Enclosing the natural occupation numbers of 2-borylpyrrole

2-Borylpyrrole, C₄H₆BN, is the planar ring NH–C(BH₂)–CH–CH–CH, numbered 1 to 5 in that order, with B6 on C2. The ring atoms lie on a circle in the yz plane, with z pointing from its centre to N1 and numbers increasing from +z towards +y, and outside bonds are radial (120° angles within substituents). It has N1–C2 = 1.39, C2–C3 = 1.41, C3–C4 = 1.41, C4–C5 = 1.40, C5–N1 = 1.35, C2–B6 = 1.51, N–H = 1.01, B–H = 1.19 and C–H = 1.09 Å. Ĥ is the Coulomb Hamiltonian of 6 π electrons (36 more are frozen) in 6 orbitals: π₁² π₂² π₃² of Hartree–Fock (RHF) in cc-pVDZ, and the 3 virtual π combinations closest to the STO-3G space. Its rounded integrals define a finite-basis problem, not the continuum one. Energies are in mEh, with totals counted from E(RHF) = −234.097 Eh. The Fock levels are π₁ −572 (48% on N1), π₂ −355 (35% on C3), π₃ −306 (38% on C2), π₄ 173 (53% on B6), π₅ 328 (34% each on C4 and C5) and π₆ 403 (36% on C2). Percentages are uncertified weights of orbitals on atoms and, below, of vectors in excitations i → a of the RHF determinant (only the largest are listed).

ψ is the lowest of 175 ¹A′ states (in Cs), and n₁ ≥ … ≥ n₆ are the eigenvalues of its spin-summed one-electron density matrix. Given sharp floors L under its energy and β under the next level, bound them from the energies E and occupations of trial states φ: configuration interaction truncated by excitation rank. Bounds are rounded outwards. Widths are taken from the printed bounds; other table entries, intermediate steps and diagnostics use unrounded values.

As an exception, sums of occupations come from their rounded bounds. The margin (±) from Weyl's inequality is rounded up.

The second ¹A′ level (50% π₃ → π₄), rounded down, is β = 211. A verified Cholesky factorization of Ĥ − β plus a rank-one term proves that only ψ lies below it (this step needs the whole matrix, and is not timed below). A converged Temple bound gives L ≈ −46.55041. By Eckart, the angle between φ and ψ has sin²θ ≤ (E − L)/(β − L). Half of any orbital's occupation is a probability, sin²α, and no measurement separates two states by more than their angle, so α moves by at most θ. By min–max this holds for each n_k.

CISD lies 1.3875 above L, so θ ≤ arcsin √(1.3875/257.550) ≈ 0.07347. Its n₄ = 0.0604 has α = 0.1747, so ψ's lies between 2 sin²(0.1747 − θ) and 2 sin²(0.1747 + θ), in [0.020, 0.121]. Its n₃ = 1.9455 has α = 1.4050, so ψ's lies between 2 sin²(1.4050 − θ) and 2 sin²(1.4050 + θ), in [1.887, 1.984]. Weyl's inequality with the trace distance gives only n₄ = 0.0604 ± 0.147, which does not even prove it positive. The last column divides by the uncertified true n₄ = 0.0654.
φ | dimension | ms to find φ | E − L | θ ≤ | true θ (uncertified) | n₃ of φ | of ψ | n₄ of φ | of ψ | width/n₄
RHF | 1 | <0.1 | 46.6 | 0.440 | 0.24 | 2 | [1.638, 2] | 0 | [0, 0.362] | 5.5
CISD | 55 | 0.6 | 1.39 | 0.0735 | 0.032 | 1.9455 | [1.887, 1.984] | 0.0604 | [0.020, 0.121] | 1.5
CISDT | 120 | 1 | 1.06 | 0.0644 | 0.027 | 1.9447 | [1.894, 1.979] | 0.0614 | [0.024, 0.114] | 1.4
CISDTQ | 165 | 2 | 0.00429 | 0.00409 | 0.0013 | 1.9407 | [1.9379, 1.9435] | 0.0654 | [0.0625, 0.0684] | 0.090
CISDTQ5 | 174 | 2 | 0.00114 | 0.00211 | 0.00062 | 1.9407 | [1.9392, 1.9422] | 0.0654 | [0.0639, 0.0670] | 0.047

With CISDTQ5's θ ≤ 0.00211:
occupation | φ's natural orbital | in φ | α | in ψ
n₁ | 87% π₁ | 1.9866 | 1.4887 | [1.9858, 1.9873]
n₂ | 76% π₂ | 1.9566 | 1.4229 | [1.9553, 1.9579]
n₃ | 84% π₃ | 1.9407 | 1.3978 | [1.9392, 1.9422]
n₄ | 64% π₄ | 0.0654 | 0.1818 | [0.0639, 0.0670]
n₅ | 61% π₅ | 0.0462 | 0.1526 | [0.0449, 0.0475]
n₆ | 52% π₆ | 0.0045 | 0.0476 | [0.00414, 0.00495]

The weak occupations, from n₄ on, add up to [0.1129, 0.1195], while 6 less the others gives [0.1126, 0.1197]. Between 0.02 and 1.98, a common rule for choosing active orbitals, lie n₂ to n₅, and provably no others. Lowering L by 0.1 would widen n₄ to [0.052, 0.081], by 1 to [0.028, 0.117] and by 10 to [0, 0.271].